Seven neutrons in the 0g9/2 shell with pairing and a quadrupole force: bounds on the lowest I = 9/2 level

Seven neutrons occupy one j = 9/2 orbit, a finite basis of 10 states, as in the simplest model of ⁷⁵Ni on a ⁶⁸Ni core. In MeV,
H = −1.5 n₀ − 0.65 n₂ − 0.02 n₄ + 0.48 n₆ + 0.18 n₈,
where n_J counts the pairs of angular momentum J = 0, 2, …, 8. The pair energies are those of a quadrupole–quadrupole attraction, rounded, with a further 0.5 MeV of attraction for J = 0. Bound E, the lowest of the two levels with total spin I = 9/2.

Bounds are rounded outwards (lower ones down, upper ones up), and the certificate's collected terms down. Gaps and percentages come from the printed numbers.

⟨H⟩ depends only on the mean n_J ≥ 0, so minimizing it under any conditions that every state obeys bounds E from below. There are 7·6/2 = 21 pairs, so E ≥ 21·(−1.5) = −31.5. Written as a sum over pairs, I² fixes X = 6 n₂ + 20 n₄ + 42 n₆ + 72 n₈ at I(I + 1) + 7·5·j(j + 1) = 99/4 + 3465/4 = 891. These sum rules give −10.710, at n₀ = 69/8 and n₈ = 99/8.

The square of the rank-k multipole operator (k = 2, …, 9) can't be negative. Recoupled into pairs, it is G_k = 7 + 2 Σ R_k(J) n_J ≥ 0, with R_k(J) = −10{9/2 9/2 J; 9/2 9/2 k} (a 6j symbol). The three holes form pairs too. In a channel of w = 2J + 1 states, reordering the operators counts h_J = n_J + w(1 − 2·7/10) ≥ 0 of them, so n₀ ≥ 2/5, n₂ ≥ 2, n₄ ≥ 18/5, n₆ ≥ 26/5 and n₈ ≥ 34/5. With v particles unpaired (the seniority), the quasi-spin Casimir gives n₀ = (7 − v)(5 − v)/20. The levels divide into 1 with v = 1 and 1 with v = 3, so n₀ ≤ 6/5.

Of these 14 inequalities the minimum violates eight. Each step imposes the violated one that raises the bound most. Only the closest runners-up are named, and bounds come from the unrounded minima.
1. G₃ = 7 − (858 n₀ + 299 n₂ − 347 n₄ − 160 n₆ + 420 n₈)/429 is −22.4 there. Imposing G₃ ≥ 0 gives E ≥ −1.736, at n₀ ≈ 2.23, n₄ ≈ 8.86 and n₈ ≈ 9.91. In its place, G₉ (which was −10) would give −1.998, n₀ ≤ 6/5 would give −4.959 and n₆ ≥ 26/5 would give −5.510.
2. Imposing n₆ ≥ 26/5 gives E ≥ −0.245, at n₀ ≈ 2.71, n₄ ≈ 5.20, n₆ = 26/5 and n₈ ≈ 7.90. In its place, G₄ (which was −4.4) would give −1.061, n₂ ≥ 2 would give −1.293 and n₀ ≤ 6/5 would give −1.335.
3. Imposing n₀ ≤ 6/5 gives E ≥ 0.341, at n₀ = 6/5, n₂ ≈ 2.65, n₄ = 243/62, n₆ = 26/5 and n₈ = 249/31. In its place, n₂ ≥ 2 would give 0.198.
Now all 14 hold. For a certificate, subtract the conditions with rounded multipliers, collect terms, and give all 21 pairs the lowest coefficient:
H ≥ H − 0.28994 G₃ − 0.32246 h₆ − 0.38932 (6/5 − n₀) − 0.013815 (X − 891)
≥ 11.48919 − 0.53080 n₀ − 0.53082 n₂ − 0.53083 n₄ − 0.53083 n₆ − 0.53083 n₈
≥ 11.48919 − 21·0.53083 ≥ 0.341.
Leaving out one group at a time, the linear program falls to −0.269 without the hole pairs, to 0.197 without the odd-rank G_k and to 0.198 without seniority, and can spare the even-rank G_k.

Trial states in this sector bound E from above. The one of seniority 1, with n_J ≈ 1.20, 2.25, 4.05, 5.85, 7.65, gives E ≤ 0.842. One of greatest G₂, with n_J ≈ 1.15, 2.17, 4.46, 5.43, 7.78, gives E ≤ 0.786. The best I = 9/2 vector in 7 determinants (6 ms), with n_J ≈ 1.17, 2.19, 4.37, 5.51, 7.76, gives E ≤ 0.781. The best vector's excess of 0.440 MeV over 0.341 comes from the certificate's terms (multiplier times value in the unrounded state), led by 0.28994·1.12 for G₃ (74%), 0.32246·0.314 for h₆ (23%) and 0.38932·0.0294 for (6/5 − n₀) (3%).

For O of the form a†a†a† (T1) or a†a†a (T2), the three-body terms of O†O + OO† ≥ 0 cancel, which leaves 22 matrix conditions on the n_J, of size ≤ 5. Step 3 violates four, above all T2 at rank 3/2. That one implies −161 n₀ − 54 n₂ + 152 n₄ + 125 n₆ − 120 n₈ ≥ 0, where step 3 has −54, and this cut alone gives 0.454. With all 22, a minimum (uncertified) has n_J ≈ 1.20, 2.40, 4.24, 5.20, 7.96.
conditions | E ≥ | gap | time
sum rules | −10.710 | 913% | <1 ms
linear program | 0.341 | 35% | <1 ms
+ T1 | 0.341 | 35% | 10 ms
+ T2 | 0.487 | 23% | 30 ms
Gaps to the upper bound are shares of the 1.258 MeV of binding below 2.039, the mean energy of all states. So 0.487 ≤ E ≤ 0.781 MeV, with the lower bound from the T2 row, whose own certificate isn't printed.

Nearby spins have these numbers of levels, two lower bounds and upper bound.
I | levels | linear program | + T1, T2 | E ≤
3/2 | 1 | 0.552 | 0.799 | 2.098
5/2 | 1 | 0.615 | 0.764 | 1.951
7/2 | 1 | 0.703 | 0.833 | 0.899
9/2 | 2 | 0.341 | 0.487 | 0.781
11/2 | 1 | 0.954 | 1.071 | 1.725
13/2 | 1 | 1.118 | 1.283 | 1.728
15/2 | 1 | 1.307 | 1.528 | 2.782
17/2 | 1 | 1.520 | 1.807 | 2.269
The ground state lies at or below 0.781. Run on all 9 possible spins, listed or not, the linear program leaves I ≤ 9/2 for it, the least bound among the rest being 0.954 at I = 11/2. Adding T1 and T2 leaves I = 5/2 or 9/2, the least bound among the rest being 0.799 at I = 3/2.